Squares of spin sums for a Heisenberg magnet on a graph of six sites and seven bonds

Site i has spin sᵢ and spin vector Sᵢ (ħ = 1). Enclose the lowest eigenvalue E₀ of
  (a) H = S₁·S₂ + S₁·S₃ + 2S₂·S₄ + 2S₃·S₅ + S₄·S₅ + 2S₄·S₆ + 2S₅·S₆, with spin 2 on sites 1, 2, 3 and 6; 5/2 on sites 4 and 5
  (b) H = S₁·S₂ + S₁·S₃ + 2S₂·S₄ + 2S₃·S₅ + 2S₄·S₅ + S₄·S₆ + S₅·S₆, with all spins 7/2
  (c) H = S₁·S₂ + S₁·S₃ + S₂·S₄ + S₃·S₅ + S₄·S₅ + S₄·S₆ + S₅·S₆, with all spins 2

Bounds are rounded outwards (lower ones down, upper ones up). Percentages come from the rounded numbers as printed, and those for product states are rounded up.

(a) Each Sᵢ² is a number, so any diagonal may be added to the matrix of couplings. The diagonal (2, 3, 3, 3, 3, 4) makes it positive semidefinite:
  2H + 2S₁² + 3S₂² + 3S₃² + 3S₄² + 3S₅² + 4S₆² = (1/2)(2S₁ + S₂ + S₃)² + (S₄ + S₅ + 2S₆)² + 2(S₂ + S₄)² + (1/2)(S₂ − S₃)² + 2(S₃ + S₅)².
So E₀ ≥ −[2·6 + 3·6 + 3·6 + 3·(35/4) + 3·(35/4) + 4·6]/2 = −249/4 = −62.25. Not every square can vanish:
  (2S₁ + S₂ + S₃)² ≥ 4. With A = S₁ and B = S₂ + S₃ it equals 2(A + B)² + 2A² − B², which is least when A + B, A and B have the spins 1, 2 and 3.
  (S₄ + S₅ + 2S₆)² ≥ 4. With A = S₄ + S₅ and B = S₆ it equals 2(A + B)² − A² + 2B², which is least when the spins are 1, 3 and 2.
  (S₂ + S₄)² ≥ 3/4, as its spin is at least 1/2.
  (S₂ − S₃)² ≥ 4. With A = S₂ and B = S₃ it equals −(A + B)² + 2A² + 2B², which is least when the spins are 4, 2 and 2.
  (S₃ + S₅)² ≥ 3/4, as its spin is at least 1/2.
This adds [(1/2)·4 + 4 + 2·(3/4) + (1/2)·4 + 2·(3/4)]/2, and E₀ ≥ −227/4 = −56.75.

For an upper bound, take coherent spins in a plane, with sites 1 to 6 at 0°, 180°, 180°, 0°, 0°, 180°. Each bond gives its coupling times sᵢsⱼ times a cosine. Leaving out any zeros, ⟨H⟩ = 4·(−1) + 4·(−1) + 10·(−1) + 10·(−1) + 25/4 + 10·(−1) + 10·(−1) = −167/4 = −41.75. For classical vectors of lengths sᵢ the same identity gives H ≥ −171/4, so no product state is more than 2.4% deeper.

To do better, take the state with
  S₂ + S₃ + S₆ (spin 6) and S₁ + S₄ + S₅ (spin 7) coupled to spin 1 up, with scalar product −48 and ⟨S₁ᶻ⟩ = 8/7, ⟨S₂ᶻ⟩ = ⟨S₃ᶻ⟩ = ⟨S₆ᶻ⟩ = −1, ⟨S₄ᶻ⟩ = ⟨S₅ᶻ⟩ = 10/7
In a group of sites at its largest spin p, Sᵢ acts as sᵢ/p times the group's spin, and an inner bond gives sᵢsⱼ. The moments follow from a rule: if spins p and q are coupled to total spin S with Sᶻ = S, the first has the mean z component [S(S+1) + p(p+1) − q(q+1)]/(2S + 2). This gives ⟨H⟩ = −32/7 − 32/7 + 2·(−40/7) + 2·(−40/7) + 25/4 + 2·(−40/7) + 2·(−40/7) = −1361/28 ≤ −48.6071.

Hence −56.75 ≤ E₀ ≤ −48.6071, a gap of 17% of the trial energy's depth below the spectrum's mean (at 0). Numerically (uncertified) E₀ ≈ −51.8968, so the lower bound has 60% of the slack.

(b) The diagonal (2, 2, 2, 4, 4, 1) makes the couplings positive semidefinite:
  2H + 2S₁² + 2S₂² + 2S₃² + 4S₄² + 4S₅² + S₆² = (S₄ + S₅ + S₆)² + (1/2)(2S₁ + S₂ + S₃)² + (1/6)(3S₂ − S₃ + 4S₄)² + (1/3)(2S₃ + S₄ + 3S₅)².
So E₀ ≥ −[2·(63/4) + 2·(63/4) + 2·(63/4) + 4·(63/4) + 4·(63/4) + 63/4]/2 = −945/8 = −118.125. Also
  (S₄ + S₅ + S₆)² ≥ 3/4, as its spin is at least 1/2.
  (2S₁ + S₂ + S₃)² ≥ 7. With A = S₁ and B = S₂ + S₃ it equals 2(A + B)² + 2A² − B², which is least when the spins are 5/2, 7/2 and 6.
This adds [3/4 + (1/2)·7]/2, and E₀ ≥ −116.

For an upper bound, take coherent spins in a plane, with sites 1 to 6 at 0°, 150°, 210°, 300°, 60°, 180°. Then ⟨H⟩ = (49/4)·(−√3/2) + (49/4)·(−√3/2) + (49/2)·(−√3/2) + (49/2)·(−√3/2) + (49/2)·(−1/2) + (49/4)·(−1/2) + (49/4)·(−1/2) = −49/2 − 147√3/4 ≤ −88.1528. For classical vectors the same identity gives H ≥ −735/8, so no product state is more than 4.3% deeper.

Hence −116 ≤ E₀ ≤ −88.1528, a gap of 32% of the trial energy's depth below the spectrum's mean (at 0).

(c) The diagonal (3/2, 2, 2, 3/2, 3/2, 2) makes the couplings positive semidefinite:
  2H + (3/2)S₁² + 2S₂² + 2S₃² + (3/2)S₄² + (3/2)S₅² + 2S₆² = (1/2)(S₁ + 2S₂ + S₄)² + (1/4)(2S₁ + 2S₃ − S₄)² + (1/4)(2S₃ + S₄ + 2S₅)² + (1/2)(S₄ + S₅ + 2S₆)².
So E₀ ≥ −[(3/2)·6 + 2·6 + 2·6 + (3/2)·6 + (3/2)·6 + 2·6]/2 = −63/2 = −31.5. Also
  (S₁ + 2S₂ + S₄)² ≥ 4. With A = S₁ + S₄ and B = S₂ it equals 2(A + B)² − A² + 2B², which is least when the spins are 1, 3 and 2.
  (2S₁ + 2S₃ − S₄)² ≥ 6. With A = S₁ + S₃ and B = S₄ it equals −2(A + B)² + 6A² + 3B², which is least when the spins are 2, 0 and 2.
  (2S₃ + S₄ + 2S₅)² ≥ 2. With A = S₃ + S₅ and B = S₄ it equals 2(A + B)² + 2A² − B², which is least when the spins are 1, 1 and 2.
  (S₄ + S₅ + 2S₆)² ≥ 4. With A = S₄ + S₅ and B = S₆ it equals 2(A + B)² − A² + 2B², which is least when the spins are 1, 3 and 2.
This adds [(1/2)·4 + (1/4)·6 + (1/4)·2 + (1/2)·4]/2, and E₀ ≥ −57/2 = −28.5.

For an upper bound, take coherent spins in a plane, with sites 1 to 6 at 0°, 180°, 180°, 0°, 0°, 180°. Then ⟨H⟩ = 4·(−1) + 4·(−1) + 4·(−1) + 4·(−1) + 4 + 4·(−1) + 4·(−1) = −20. For classical vectors the same identity gives H ≥ −21, so no product state is more than 5.0% deeper.

To do better, take the state with
  S₂ + S₃ + S₆ (spin 6) and S₁ + S₄ + S₅ (spin 6) coupled to spin 0, with scalar product −42
This gives ⟨H⟩ = −14/3 − 14/3 − 14/3 − 14/3 + 4 − 14/3 − 14/3 = −24.

Hence −28.5 ≤ E₀ ≤ −24, a gap of 19% of the trial energy's depth below the spectrum's mean (at 0). Numerically E₀ ≈ −25.7888, so the lower bound has 60% of the slack.